Conserved strings in an Ising–XXZ model on a star with four arms

Each site has a spin ½ with Pauli matrices X, Y, Z, and a string is a product of these. Find the lowest eigenvalue E₀, and the next, of
  (a) H = Z₁Z₂ + Z₁Z₃ + Z₁Z₄ + Z₁Z₅ + 3X₁X₂ + 3Y₁Y₂
  (b) H = 3Z₁Z₂ + 3Z₁Z₃ + 3Z₁Z₄ + 3Z₁Z₅ + 2X₁X₃ + 2Y₁Y₃
  (c) H = −Z₁Z₂ − Z₁Z₃ − Z₁Z₄ − Z₁Z₅ + X₁X₅ + Y₁Y₅

Lower bounds are rounded down. Percentages come from the rounded numbers as printed.

(a) A sum Σ aP of mutually anticommuting strings squares to Σ a², so it is at least −√(Σ a²). Splitting the terms into such groups,
  3X₁X₂ + Z₁Z₃ ≥ −√(9 + 1) = −√10
  3Y₁Y₂ + Z₁Z₄ ≥ −√(9 + 1) = −√10
  Z₁Z₂ + Z₁Z₅ ≥ −2 (term by term)
and E₀ ≥ −2 − 2√10 ≥ −8.3246.

The independent strings q₁ = Z₁Z₂, q₂ = Z₃Z₄ and q₃ = Z₃Z₅ commute with each other and with every term, so each can be set to ±1. Since Z₁Z₄ = q₂·Z₁Z₃, Z₁Z₅ = q₃·Z₁Z₃, Y₁Y₂ = −q₁·X₁X₂, Z₁Z₂ = q₁,
  H = q₁ + (1 + q₂ + q₃)Z₁Z₃ + (3 − 3q₁)X₁X₂.
Here Z₁Z₃ and X₁X₂ anticommute. In a sector their sum is traceless, and gives a square root with either sign.

Each row is a sector. Its lowest level is the constant, if any, minus the length of each vector of coefficients.
q₁ q₂ q₃ | constant | coefficients of Z₁Z₃, X₁X₂ | lowest level
+ + + | 1 | (3, 0) | −2
+ + − | 1 | (1, 0) | 0
+ − + | 1 | (1, 0) | 0
+ − − | 1 | (−1, 0) | 0
− + + | −1 | (3, 6) | −1 − 3√5 ≈ −7.708
− + − | −1 | (1, 6) | −1 − √37 ≈ −7.083
− − + | −1 | (1, 6) | −1 − √37 ≈ −7.083
− − − | −1 | (−1, 6) | −1 − √37 ≈ −7.083

Each choice of the q's and of the roots' signs holds two states. So E₀ = −1 − 3√5 ≈ −7.7082, with two states. The next level is −1 − √37, and the gap is 3√5 − √37 ≈ 0.6254. The first bound was 8.0% too low.

(b) Grouping the terms,
  2X₁X₃ + 3Z₁Z₄ ≥ −√(4 + 9) = −√13
  2Y₁Y₃ + 3Z₁Z₅ ≥ −√(4 + 9) = −√13
  3Z₁Z₂ + 3Z₁Z₃ ≥ −6 (term by term)
and E₀ ≥ −6 − 2√13 ≥ −13.2112.

The independent strings q₁ = Z₁Z₃, q₂ = Z₂Z₄ and q₃ = Z₂Z₅ commute with each other and with every term, so each can be set to ±1. Since Z₁Z₄ = q₂·Z₁Z₂, Z₁Z₅ = q₃·Z₁Z₂, Y₁Y₃ = −q₁·X₁X₃, Z₁Z₃ = q₁,
  H = 3q₁ + (3 + 3q₂ + 3q₃)Z₁Z₂ + (2 − 2q₁)X₁X₃.
Here Z₁Z₂ and X₁X₃ anticommute. In a sector their sum is traceless, and gives a square root with either sign.

q₁ q₂ q₃ | constant | coefficients of Z₁Z₂, X₁X₃ | lowest level
+ + + | 3 | (9, 0) | −6
+ + − | 3 | (3, 0) | 0
+ − + | 3 | (3, 0) | 0
+ − − | 3 | (−3, 0) | 0
− + + | −3 | (9, 4) | −3 − √97 ≈ −12.849
− + − | −3 | (3, 4) | −8
− − + | −3 | (3, 4) | −8
− − − | −3 | (−3, 4) | −8

Each choice of the q's and of the roots' signs holds two states. So E₀ = −3 − √97 ≈ −12.8489, with two states. The next level is −8, and the gap is −5 + √97 ≈ 4.8489. The first bound was 2.8% too low.

(c) Grouping the terms,
  −Z₁Z₃ + X₁X₅ ≥ −√(1 + 1) = −√2
  −Z₁Z₄ + Y₁Y₅ ≥ −√(1 + 1) = −√2
  −Z₁Z₂ − Z₁Z₅ ≥ −2 (term by term)
and E₀ ≥ −2 − 2√2 ≥ −4.8285.

The independent strings q₁ = Z₂Z₃, q₂ = Z₂Z₄ and q₃ = Z₁Z₅ commute with each other and with every term, so each can be set to ±1. Since Z₁Z₃ = q₁·Z₁Z₂, Z₁Z₄ = q₂·Z₁Z₂, Y₁Y₅ = −q₃·X₁X₅, Z₁Z₅ = q₃,
  H = −q₃ + (−1 − q₁ − q₂)Z₁Z₂ + (1 − q₃)X₁X₅.
Here Z₁Z₂ and X₁X₅ anticommute. In a sector their sum is traceless, and gives a square root with either sign.

q₁ q₂ q₃ | constant | coefficients of Z₁Z₂, X₁X₅ | lowest level
+ + + | −1 | (−3, 0) | −4
+ + − | 1 | (−3, 2) | 1 − √13 ≈ −2.606
+ − + | −1 | (−1, 0) | −2
+ − − | 1 | (−1, 2) | 1 − √5 ≈ −1.236
− + + | −1 | (−1, 0) | −2
− + − | 1 | (−1, 2) | 1 − √5 ≈ −1.236
− − + | −1 | (1, 0) | −2
− − − | 1 | (1, 2) | 1 − √5 ≈ −1.236

Each choice of the q's and of the roots' signs holds two states. So E₀ = −4, with two states. The next level is 1 − √13, and the gap is 5 − √13 ≈ 1.3944. The first bound was 21% too low.